Thermal correlation of the spin-½ Kitaev–Heisenberg model on the hyperoctagon lattice at T = 16

The infinite hyperoctagon lattice has sites A, B, C and D in each cell (x,y,z). With a bare letter meaning cell 0, the bonds of type 1 are the translates of A–B and C–D(0,1,0); those of type 2 are the translates of A–C(1,0,0) and B–D; those of type 3 are the translates of A–D(0,0,−1) and B–C. Each site has Pauli matrices X, Y, Z, and H is the sum of 2 XᵢXⱼ − YᵢYⱼ − ZᵢZⱼ over bonds of type 1, −XᵢXⱼ + 2 YᵢYⱼ − ZᵢZⱼ over bonds of type 2 and −XᵢXⱼ − YᵢYⱼ + 2 ZᵢZⱼ over bonds of type 3. Bound ⟨X₁X₂⟩, where spin 1 is on A and spin 2 is on B, in any equilibrium state at temperature T = 16 that has all of H's symmetries.

Bounds are rounded outwards (lower ones down, upper ones up), unless marked "about". Gaps come from the printed numbers.

In equilibrium no local operator a can lower the free energy, which gives the energy–entropy balance ⟨a†[H,a]⟩/T ≥ ⟨a†a⟩ ln(⟨a†a⟩/⟨aa†⟩). The right side is convex, and so at least its tangent (1 + t)⟨a†a⟩ − c⟨aa†⟩ whenever c ≥ eᵗ.

Number the nearby sites 3 = C(1,0,0), 4 = D(0,0,−1), 5 = D, 6 = C. Then [H, X₁] = 2iZ₁Y₂ − 2iY₁Z₂ − 4iZ₁Y₃ − 2iY₁Z₃ + 2iZ₁Y₄ + 4iY₁Z₄ and [H, Z₁] = −4iY₁X₂ − 2iX₁Y₂ + 2iY₁X₃ + 4iX₁Y₃ + 2iY₁X₄ − 2iX₁Y₄, and so on. Symmetry, with complex conjugation, reduces the averages needed below to m₁ = ⟨X₁X₂⟩, m₂ = ⟨Z₁Z₂⟩, m₃ = ⟨X₂X₃⟩ and m₄ = ⟨Z₂Z₃⟩. Each inequality is scaled to whole numbers.

For a lower bound:
a = −Y₁Y₂ + Z₁Z₂ has ⟨a†a⟩ = 2 + 2m₁, ⟨aa†⟩ = 2 + 2m₁ and ⟨a†[H,a]⟩ = −16m₁ + 24m₂ + 16m₃, and with t = 0, c = 1 gives −2m₁ + 3m₂ + 2m₃ ≥ 0.
a = −iY₂ + X₁Z₂ + iY₁ − Z₁X₂ has ⟨a†a⟩ = 4 − 4m₁ − 8m₂, ⟨aa†⟩ = 4 + 4m₁ and ⟨a†[H,a]⟩ = 8 − 40m₁ + 16m₂ + 16m₃ − 16m₄, and with t = 1/4, c = 9/7 gives 9 + 107m₁ + 154m₂ + 14m₃ − 14m₄ ≥ 0.
a = −iY₂ + X₁Z₂ − iY₁ + Z₁X₂ has ⟨a†a⟩ = 4 − 4m₁ + 8m₂, ⟨aa†⟩ = 4 + 4m₁ and ⟨a†[H,a]⟩ = 24 − 56m₁ + 80m₂ − 48m₃ + 16m₄, and with t = 1, c = 11/4 gives 9 + 31m₁ − 22m₂ − 6m₃ + 2m₄ ≥ 0.
Added with weights 23, 1, 10, these make 99 + 371m₁ + 3m₂ + 6m₄ ≥ 0. As no m exceeds 1 in size, m₁ ≥ −108/371, about −0.291.

For an upper bound:
a = −Y₁Y₂ − Z₁Z₂ has ⟨a†a⟩ = 2 − 2m₁, ⟨aa†⟩ = 2 − 2m₁ and ⟨a†[H,a]⟩ = −16m₁ + 24m₂ − 16m₃, and with t = 0, c = 1 gives −2m₁ + 3m₂ − 2m₃ ≥ 0.
a = −iY₂ − X₁Z₂ + iY₁ + Z₁X₂ has ⟨a†a⟩ = 4 + 4m₁, ⟨aa†⟩ = 4 − 4m₁ − 8m₂ and ⟨a†[H,a]⟩ = −8 − 40m₁ + 32m₂ + 16m₃, and with t = 0, c = 1 gives −1 − 21m₁ − 12m₂ + 2m₃ ≥ 0.
a = −iY₂ − X₁Z₂ − iY₁ − Z₁X₂ has ⟨a†a⟩ = 4 + 4m₁, ⟨aa†⟩ = 4 − 4m₁ + 8m₂ and ⟨a†[H,a]⟩ = −24 − 56m₁ + 32m₂ + 16m₃, and with t = −1/4, c = 11/14 gives −19 − 135m₁ + 116m₂ + 14m₃ ≥ 0.
Added with weights 22, 15, 1, these make −34 − 494m₁ + 2m₂ ≥ 0. As no m exceeds 1 in size, m₁ ≤ −16/247, about −0.065.

Imposing this for every a on k connected sites, at 12 equally spaced t up to ±0.55, with stationarity and positive density matrices on k + 1 sites, is a semidefinite program. Gaps are relative to the size of a 14-site cluster's uncertified −0.12.
k | shapes of k sites | unknown averages | m₁ ≥ | m₁ ≤ | gap | time
1 | 1 | 2 | −1.000 | 0.335 | 1113% | 0.1 s
2 | 1 | 4 | −0.248 | −0.070 | 148% | 0.1 s
3 | 1 | 41 | −0.167 | −0.091 | 63% | 0.8 s

At k = 3, the range is [−0.578, 0.578] without the balance inequalities, [−0.298, −0.090] with only the negative t, [−0.167, −0.081] with only the positive t, and [−0.169, −0.090] with four t up to ±0.45. Leaving out stationarity changes neither end by as much as 0.001. At other temperatures, with the t spaced to suit, it is [−0.034, −0.029] at T = 64, [−0.073, −0.053] at T = 32, [−0.393, −0.128] at T = 8 and [−0.578, −0.136] at T = 4.